Weighted clusters for the spin-1/2 Heisenberg model on the square-hexagon-dodecagon lattice, J = (−0.5, −1, 0.8)

Spins 1/2 sit on the infinite square-hexagon-dodecagon lattice (4.6.12). Its 2D cell has twelve sites (A1 to A12), and A10(−1,1) is A10 shifted by (−1,1) cells. Each cell's 18 bonds form three symmetry classes:
class 1, J₁ = −0.5: A1–A4, A2–A3, A5–A6, A7–A9, A8–A11, A10–A12 (making dimers)
class 2, J₂ = −1: A1–A2, A3–A4, A5–A11, A6–A8, A7–A10, A9–A12 (making dimers)
class 3, J₃ = 0.8: A1–A5, A2–A10(−1,1), A3–A8(0,1), A4–A9, A6–A7, A11–A12(−1,0) (making dimers)
H = Σ J Sᵢ·Sⱼ counts each bond once, with ħ = 1. Bound the ground-state energy per site, e.

Bounds are rounded outwards (lower ones down, upper ones up). Unless stated otherwise, gaps and percentages come from the printed numbers.

Let c₁, c₂, c₃ be the means of ⟨S·S⟩ over each class. Then e = −0.25 c₁ − 0.5 c₂ + 0.4 c₃. Adding angular momenta shows −c₁ ≥ −1/4 on a bond, −c₂ ≥ −1/4 on a bond and c₃ ≥ −3/4 on a bond. Multiplying by 0.25, 0.5 and 0.4 and summing gives e ≥ −0.4875.

Any state bounds e from above. These repeat a unit along the given cell vectors, perhaps with commuting or disjoint gates on top, so that interval arithmetic can evaluate them on the infinite lattice.
optimized unit | repeated by | e ≤
24 unentangled spins | (1,0) (1,−2) | −0.2594
24 spins with 36 commuting gates exp(−iθSᶻSᶻ), one a bond, in local axes | (1,0) (1,−2) | −0.3183
one 12-site cluster | (1,0) (0,1) | −0.3442
one 12-site cluster joined by three 4-site gates | (1,0) (0,1) | −0.3451

For Anderson's cluster bound, spread one cell's total couplings, −3 for c₁, −6 for c₂ and 4.8 for c₃, over the matching terms in a cluster, to make an operator W. Averaged over its symmetry copies, ⟨W⟩ = 12e in the ground state, so e ≥ λ/12 for its lowest eigenvalue λ. The weights can be tuned, and other terms added with weights that cancel over equivalent places, since neither changes that average. These are six of 48 clusters tried with tuned weights, each the best trade-off of bound and simplicity in its size range, except IV, picked as a weaker contrast:
I, a class-2 bond with its four neighbours: A1, A2, A3, A4, A5, A10(−1,1)
II, a class-1 bond with its four neighbours and two further sites: A1, A4, A2, A3, A5, A9, A6, A7
III, A1 with its three neighbours and seven further sites: A1, A4, A5, A2, A3, A9, A6, A10(−1,1), A11, A7, A12(−1,0)
IV, a hexagon with its six neighbours: A1, A4, A9, A7, A6, A5, A2, A3, A8, A10, A11, A12
V, A1 with its three neighbours and nine further sites: A1, A4, A5, A2, A3, A9, A6, A10(−1,1), A11, A7, A8, A12(−1,0), A7(−1,1)
VI, a square with its four neighbours and eight further sites: A1, A2, A3, A4, A5, A9, A8(0,1), A10(−1,1), A6, A7, A11(0,1), A12(−1,1), A11, A12, A6(0,1), A7(−1,1)

The table has certified lower bounds on e, with the number of free weights in brackets. The gap is from a row's best bound to the best trial state's energy, relative to that energy's magnitude, 0.3451.
cluster | sites | bonds by class | equal weights | tuned weights | added pair terms | added four-site terms | gap | seconds
I | 6 | 2+2+2 | −0.4075 | −0.3915 (1) | none free | none free | 13% | <0.1
II | 8 | 4+2+3 | −0.4021 | −0.3834 (3) | −0.3827 (6) | −0.3822 (21) | 11% | 0.2
III | 11 | 4+3+5 | −0.3873 | −0.3709 (9) | −0.3673 (36) | not run | 6.4% | 3
IV | 12 | 6+6+3 | −0.3910 | −0.3798 (1) | none free | none free | 10% | 0.3
V | 13 | 5+5+5 | −0.3819 | −0.3688 (12) | −0.3634 (52) | not run | 5.3% | 15
VI | 16 | 6+6+6 | −0.3771 | −0.3644 (3) | −0.3621 (11) | not run | 4.9% | 24
On VI, tuned weights close 40% of the gap from −0.3771 and added pair terms 7.2%. The 11 sites of III beat the 12 of IV by 0.0125.

Number the sites of VI from 1 to 16. Each row's terms share its weight evenly.
for | terms | equal weight | mean in a ground state of that W | tuned weight
c₁ | 1–4, 2–3 | −1 | 0.135 | −1.4
c₁ | 5–9, 6–10, 7–11, 8–12 | −2 | 0.079 | −1.6
c₂ | 1–2, 3–4 | −2 | 0.179 | −3.4
c₂ | 5–13, 6–14, 7–15, 8–16 | −4 | 0.213 | −2.6
c₃ | 1–5, 2–8, 3–7, 4–6 | 3.2 | −0.583 | 4.6
c₃ | 9–10, 11–12 | 1.6 | −0.723 | 0.2
Equal weights let c₃ be −0.723 on 9–10 but −0.583 on the equivalent 1–5. Tuning gives these two terms the weights 0.10 and 1.2, and both means become −0.619 in a mixture of the tuned W's lowest states. For total Sᶻ = 0, 1, 2, 3, 4, W's lowest levels are −4.3719, −4.3719, −4.3719, −4.3469, −4.3180, and no other sector goes below the least of them. With these rounded weights, interval Cholesky factorization proves W ≥ −4.3720, so e ≥ −0.3644.

That optimum still tells apart operators that the lattice makes equivalent. Added terms equalize the sets (a), (b) and (c) in turn, each the best of up to four tried, using three of the eight further free weights.
set | added terms | mean just before its turn | weight
(a) | S·S on 1–3, 2–4 | 0.091 | −0.39
(a) | S·S on 9–13, 10–14, 11–15, 12–16 | 0.147 | 0.39
(b) | S·S on 1–11, 2–10, 3–9, 4–12 | 0.022 | −0.22
(b) | S·S on 5–14, 6–13, 7–16, 8–15 | 0.105 | 0.22
(c) | S·S on 1–10, 2–11, 3–12, 4–9 | 0.067 | −0.22
(c) | S·S on 5–6, 7–8 | 0.078 | 0.22
The six earlier weights are now −1.55, −1.45, −3.06, −2.94, 4.75, 0.05. With this rounding, W ≥ −4.3452, so e ≥ −0.3621, a gain of 0.0023. With unrounded weights, the three steps bring 39.6%, 55.6% and 4.8% of the gain.

So −0.3621 ≤ e ≤ −0.3451, which is 0.0857 to 0.1027 below the unentangled state's −0.2594. Diagonalizing 12 sites with periods (1,0) (0,1) gives an uncertified −0.3534.
uncertified mean | optimum of cluster VI | best trial state | difference × coefficient in e
c₁ | 0.1066 | 0.0078 | 0.0247
c₂ | 0.1722 | 0.1543 | 0.0090
c₃ | −0.6232 | −0.6652 | −0.0168
The last column adds up to 0.0169, which differs from cluster VI's gap of 0.0170 owing to rounding.

Retuning cluster V, without added terms, at other values of J₃ gives these bounds, beside its uncertified means:
J₃ | e ≥ | c₁ | c₂ | c₃
0.2 | −0.2165 | 0.22 | 0.25 | −0.37
0.4 | −0.2588 | 0.19 | 0.23 | −0.47
0.6 | −0.3103 | 0.16 | 0.21 | −0.55
1 | −0.4320 | 0.11 | 0.16 | −0.65
1.2 | −0.4984 | 0.09 | 0.14 | −0.68
1.6 | −0.6369 | 0.07 | 0.11 | −0.71
Used as a trial state at another J₃, the original ground state has energy e + (0.5 c₃)(J₃ − 0.8), which can't be below that row's bound. Since e ≤ −0.3451, J₃ = 1.6 gives c₃ ≥ (−0.6369 + 0.3451)/0.4 ≥ −0.730 and J₃ = 0.4 gives c₃ ≤ (−0.2588 + 0.3451)/(−0.2) ≤ −0.431.